Bounds on the magnetization curve of the spin-1 Heisenberg antiferromagnet on a bond-depleted triangular lattice, J = (1, 1, 1/4)

Spins 1 sit on an infinite triangular lattice with 2/9 of its bonds removed. Its 2D cell has nine sites (A1, A2, B, C1 to C6), and C5(1,0) is C5 shifted by (1,0) cells. Each cell's 21 bonds form three symmetry classes:
class 1, J₁ = 1: C1–C4, C2–C3, C5–C6 (making dimers)
class 2, J₂ = 1: A1–C1, A1–C2, A1–C3, A1–C4, A1–C5(1,0), A1–C6(1,0), A2–C1(0,−1), A2–C2, A2–C3, A2–C4(0,−1), A2–C5, A2–C6 (making a connected net)
class 3, J₃ = 1/4: B–C1, B–C2, B–C3(−1,1), B–C4(−1,0), B–C5, B–C6(0,1) (making six-arm stars)
H = Σ J Sᵢ·Sⱼ − h Σ Sᶻᵢ counts each bond once, with ħ = 1. Bound the ground-state energy per site e at every h ≥ 0, and the field h* at which all spins become polarized.

Decimal bounds and ranges are rounded outwards (lower ends down, upper ends up). Gaps and the trial energy's size come from the rounded bounds.

Let c₁, c₂, c₃ be the mean of ⟨S·S⟩ over each class, and m that of ⟨Sᶻ⟩, which by site letter is m = (2/9)m(A) + (1/9)m(B) + (2/3)m(C). Then e = (1/3)c₁ + (4/3)c₂ + (1/6)c₃ − hm. A piece with total spin T has Tᶻ ≤ T, so any rising line under its levels, plotted against T, is an operator inequality in Tᶻ. Averaged over the piece's symmetry copies, it holds for these means in any state. S₁, S₂, … are a piece's spins as listed, and a sum of spins shares its letter with its quantum number.

The bond C1–C4 has levels −2, −1, 1 at T = 0, 1, 2, so c₁ ≥ max[−2, 2m(C) − 2, 4m(C) − 3].
The bond A1–C1 likewise gives c₂ ≥ max[−2, m(A) + m(C) − 2, 2m(A) + 2m(C) − 3].
The bond B–C1 likewise gives c₃ ≥ max[−2, m(B) + m(C) − 2, 2m(B) + 2m(C) − 3].
(a) On the triangle {A1, C1, C4}, T = S₁+S₂+S₃ gives S₁·S₂ + S₁·S₃ + S₂·S₃ = (1/2)T(T+1) − 3. Its lowest level for each T is −3, −2, 0, 3 at T = 0, 1, 2, 3, and Tᶻ averages to m(A) + 2m(C). So
  c₁ + 2c₂ ≥ max[−3, m(A) + 2m(C) − 3, 2m(A) + 4m(C) − 4, 3m(A) + 6m(C) − 6].
(b) On the six-arm star {A1, C1, C2, C3, C4, C5(1,0), C6(1,0)}, K = S₂+…+S₇ and T = S₁+K give S₁·K = (1/2)T(T+1) − (1/2)K(K+1) − 1. Its lowest level for each T is −2, −3, −4, −5, −6, −7, −1, 6 at T = 0, 1, 2, 3, 4, 5, 6, 7, and Tᶻ averages to m(A) + 6m(C). So
  6c₂ ≥ max[−7, 6m(A) + 36m(C) − 37, 7m(A) + 42m(C) − 43].
(c) On the tailed triangle {A1, C1, C2, C3}, K = S₃+S₄, L = S₂+K and T = S₁+L give 2S₁·L + S₃·S₄ = T(T+1) − L(L+1) + (1/2)K(K+1) − 4. Its lowest level for each T is −6, −7, −7, −1, 7 at T = 0, 1, 2, 3, 4, and Tᶻ averages to m(A) + 3m(C). So
  c₁ + 6c₂ ≥ max[−7, 6m(A) + 18m(C) − 19, 8m(A) + 24m(C) − 25].

Minimizing e under these, with c₁ ≤ 1, c₂ ≤ 1, c₃ ≤ 1, |m(A)| ≤ 1, |m(B)| ≤ 1 and |m(C)| ≤ 1, gives a broken line:
h | optimal c₁, c₂, c₃ | optimal m(A), m(B), m(C) | e ≥
0 to 12/19 | −1, −1, −2 | −1, −1/2, 1/2 | −2 − (1/18)h
12/19 to 4/3 | 0, −7/6, −2 | −5/6, −3/4, 3/4 | −17/9 − (25/108)h
4/3 to 3/2 | 1/3, −7/6, −2 | −2/3, −5/6, 5/6 | −16/9 − (17/54)h
3/2 to 12/5 | 1/3, −7/6, −1 | −2/3, 1/6, 5/6 | −29/18 − (23/54)h
12/5 to 3 | 5/7, −7/6, −1 | −2/3, 1/14, 13/14 | −187/126 − (181/378)h
3 to 6 | 5/7, −7/6, 6/7 | −2/3, 1, 13/14 | −74/63 − (110/189)h
6 to 225/34 | 5/7, −5/14, 6/7 | 1/7, 1, 13/14 | −2/21 − (16/21)h
225/34 to 279/34 | 13/17, −5/17, 15/17 | 3/17, 1, 16/17 | 1/102 − (7/9)h
above 279/34 | 1, 1, 1 | 1, 1, 1 | 11/6 − h
As e is concave in h, and its slope is at least −1, only the corners need proof, each by a positive combination of the inequalities. For example:
  h = 0: e = (1/6)c₃ + (1/6)(c₁ + 2c₂) + (1/6)(c₁ + 6c₂) ≥ −1/3 − 1/2 − 7/6 = −2
  h = 12/5: e = (1/15)(c₁ − 4m(C)) + (1/15)(c₃ − m(B) − m(C)) + (1/10)(c₃ − 2m(B) − 2m(C)) + (4/15)(c₁ + 2c₂ − 2m(A) − 4m(C)) + (4/5)c₂ ≥ −1/5 − 2/15 − 3/10 − 16/15 − 14/15 = −79/30
  h = 279/34: e = (59/102)(−m(B)) + (1/51)(c₁ − 4m(C)) + (1/6)(c₃ − 2m(B) − 2m(C)) + (7/51)(c₁ + 2c₂ − 3m(A) − 6m(C)) + (3/17)(c₁ + 6c₂ − 8m(A) − 24m(C)) ≥ −59/102 − 1/17 − 1/2 − 14/17 − 75/17 = −325/51

Trial states give upper bounds. In the cone state the spins have azimuth 0° at A1, 0° at A2, 0° at B, 180° at C1, 180° at C2, 180° at C3, 180° at C4, 180° at C5, 180° at C6 in every cell, and one polar angle θ. So e ≤ −(7/6) sin²θ + (11/6) cos²θ − h cos θ, which is least at cos θ = (1/6)h, up to 1.
State 1 has A1, A2 and B down and the rest up: c₁ = 1, c₂ = −1, c₃ = −1 and m = 1/3, so e ≤ −7/6 − (1/3)h.
State 2 has A1 and A2 down and the rest up: c₁ = 1, c₂ = −1, c₃ = 1 and m = 5/9, so e ≤ −5/6 − (5/9)h.
State 3 has all spins up: c₁ = 1, c₂ = 1, c₃ = 1 and m = 1, so e ≤ 11/6 − h.

The pieces are added one at a time below. Gaps are relative to 1.166, the size of the trial energy at h = 0. The last column is what the inequalities allow once e is at most the trial energy, before that is rounded.
h | e ≥ from bonds | with (a) | with (b) | with (c) | e ≤ | gap | m over its saturated value
0 | −3.667 | −2.667 | −2.112 | −2.000 | −1.166 (state 1) | 72% | ≤ 0.59
2 | −3.723 | −2.834 | −2.463 | −2.463 | −1.944 (state 2) | 45% | ≤ 0.69
4 | −4.389 | −3.723 | −3.528 | −3.503 | −3.055 (state 2) | 38% | 0.32 to 0.79
6 | −5.500 | −4.834 | −4.750 | −4.667 | −4.166 (state 3) | 43% | 0.42 to 1.00
8 | −7.056 | −6.389 | −6.269 | −6.213 | −6.166 (state 3) | 4.0% | 0.75 to 1.00

Above h = 279/34 the lower bound equals the polarized state's energy, so h* ≤ 279/34. The cone is lower than that state up to h = 6. Small tilts εu, with u = 3, 3, 0, −1, −1, −1, −1, −1, −1 on A1, A2, B, C1, C2, C3, C4, C5, C6, do better. As Σ(uᵢ − uⱼ)² is 0, 192 and 6 by class, they change a cell's energy by ε²/2 times hΣSᵢuᵢ² − ΣJSᵢSⱼ(uᵢ − uⱼ)² = 24h − 387/2, which is negative for h < 129/16. So 8.062 ≤ h* ≤ 8.206.